Traces of powers of H for the XXZ model on an open chain of three sites

Each site has a spin ½ with Pauli matrices X, Y, Z, and a string is a product of these. From symmetries and four moments of the spectrum, bound the lowest eigenvalue E₀ of
  (a) H = −2X₁X₂ − 2Y₁Y₂ − 2X₂X₃ − 2Y₂Y₃ − 3Z₁Z₂ − 3Z₂Z₃
  (b) H = X₁X₂ + Y₁Y₂ + X₂X₃ + Y₂Y₃ − 2Z₁Z₂ − 2Z₂Z₃

Bounds are rounded outwards (lower ones down, upper ones up). Percentages come from the rounded numbers as printed.

(a) Let τ be the trace divided by 8, which picks out the constant term. Then τ(H) = 0 and τ(H²) = 4 + 4 + 4 + 4 + 9 + 9 = 34. The commuting pairs give
  2(−2X₁X₂)(−2Y₁Y₂) = −8Z₁Z₂
  2(−2X₁X₂)(−2X₂X₃) = 8X₁X₃
  2(−2X₁X₂)(−3Z₁Z₂) = −12Y₁Y₂
  2(−2Y₁Y₂)(−2Y₂Y₃) = 8Y₁Y₃
  2(−2Y₁Y₂)(−3Z₁Z₂) = −12X₁X₂
  2(−2X₂X₃)(−2Y₂Y₃) = −8Z₂Z₃
  2(−2X₂X₃)(−3Z₂Z₃) = −12Y₂Y₃
  2(−2Y₂Y₃)(−3Z₂Z₃) = −12X₂X₃
  2(−3Z₁Z₂)(−3Z₂Z₃) = 18Z₁Z₃
so H² = 34 − 8Z₁Z₂ + 8X₁X₃ − 12Y₁Y₂ + 8Y₁Y₃ − 12X₁X₂ − 8Z₂Z₃ − 12Y₂Y₃ − 12X₂X₃ + 18Z₁Z₃. Pairing equal strings, τ(H³) = −2·(−12) − 2·(−12) − 2·(−12) − 2·(−12) − 3·(−8) − 3·(−8) = 144 and τ(H⁴) = 34² + 8² + 8² + 12² + 8² + 12² + 8² + 12² + 12² + 18² = 2312.

By Samuelson's inequality, a value taken by a fraction w of a list is within √(variance·(1/w − 1)) of its mean. With w = 1/8, E₀ ≥ −√(34·7) = −√238 ≥ −15.4273. But X₁X₂X₃ and Z₁Z₂Z₃ commute with H and anticommute with each other, so every level is at least double. Then w = 1/4 and E₀ ≥ −√102 ≥ −10.0996.

The same inequality holds for the spectrum of (H − 7/2)². For (H − a)², the mean is τ(H²) + a² and the variance is τ(H⁴) − τ(H²)² − 4aτ(H³) + 4a²τ(H²). Here the mean is 34 + 49/4 = 185/4 and the variance is 2312 − 1156 − 2016 + 1666 = 806. So (E₀ − 7/2)² ≤ 185/4 + √(806·3) = 185/4 + √2418, and E₀ ≥ −6.2685.

The best mixed state proportional to (H − b)² has as its energy the lower root of τ(H²)x² − τ(H³)x − τ(H²)². From 34x² − 144x − 1156 = 0, E₀ ≤ −4.0859. To do better, take the state (unnormalized, with Z = 1 on ↑):
  |↑↑↑⟩ on sites 1, 2 and 3, with ⟨X₁X₂⟩ = ⟨Y₁Y₂⟩ = ⟨X₂X₃⟩ = ⟨Y₂Y₃⟩ = 0, ⟨Z₁Z₂⟩ = ⟨Z₂Z₃⟩ = 1
This gives ⟨H⟩ = −3 − 3 = −6.

Hence −6.2685 ≤ E₀ ≤ −6, a gap of 4.5% of the trial energy's depth below the spectrum's mean (at 0). Numerically (uncertified) E₀ ≈ −6.0000, so the lower bound has all of the slack.

(b) Here τ(H²) = 1 + 1 + 1 + 1 + 4 + 4 = 12. The commuting pairs give
  2(X₁X₂)(Y₁Y₂) = −2Z₁Z₂
  2(X₁X₂)(X₂X₃) = 2X₁X₃
  2(X₁X₂)(−2Z₁Z₂) = 4Y₁Y₂
  2(Y₁Y₂)(Y₂Y₃) = 2Y₁Y₃
  2(Y₁Y₂)(−2Z₁Z₂) = 4X₁X₂
  2(X₂X₃)(Y₂Y₃) = −2Z₂Z₃
  2(X₂X₃)(−2Z₂Z₃) = 4Y₂Y₃
  2(Y₂Y₃)(−2Z₂Z₃) = 4X₂X₃
  2(−2Z₁Z₂)(−2Z₂Z₃) = 8Z₁Z₃
so H² = 12 − 2Z₁Z₂ + 2X₁X₃ + 4Y₁Y₂ + 2Y₁Y₃ + 4X₁X₂ − 2Z₂Z₃ + 4Y₂Y₃ + 4X₂X₃ + 8Z₁Z₃. Pairing equal strings, τ(H³) = 4 + 4 + 4 + 4 − 2·(−2) − 2·(−2) = 24 and τ(H⁴) = 12² + 2² + 2² + 4² + 2² + 4² + 2² + 4² + 4² + 8² = 288.

With w = 1/8, E₀ ≥ −√(12·7) = −2√21 ≥ −9.1652. Again every level is at least double. Then w = 1/4 and E₀ ≥ −6.

The same inequality holds for the spectrum of (H − 5/2)². Here the mean is 12 + 25/4 = 73/4 and the variance is 288 − 144 − 240 + 300 = 204. So (E₀ − 5/2)² ≤ 73/4 + √(204·3) = 73/4 + 6√17, and E₀ ≥ −4.0566.

From 12x² − 24x − 144 = 0, E₀ ≤ 1 − √13 ≤ −2.6055. To do better, take the state:
  |↑↑↑⟩ on sites 1, 2 and 3, with ⟨X₁X₂⟩ = ⟨Y₁Y₂⟩ = ⟨X₂X₃⟩ = ⟨Y₂Y₃⟩ = 0, ⟨Z₁Z₂⟩ = ⟨Z₂Z₃⟩ = 1
This gives ⟨H⟩ = −2 − 2 = −4.

Hence −4.0566 ≤ E₀ ≤ −4, a gap of 1.4% of the trial energy's depth below the spectrum's mean (at 0). Numerically E₀ ≈ −4.0000, so the lower bound has all of the slack.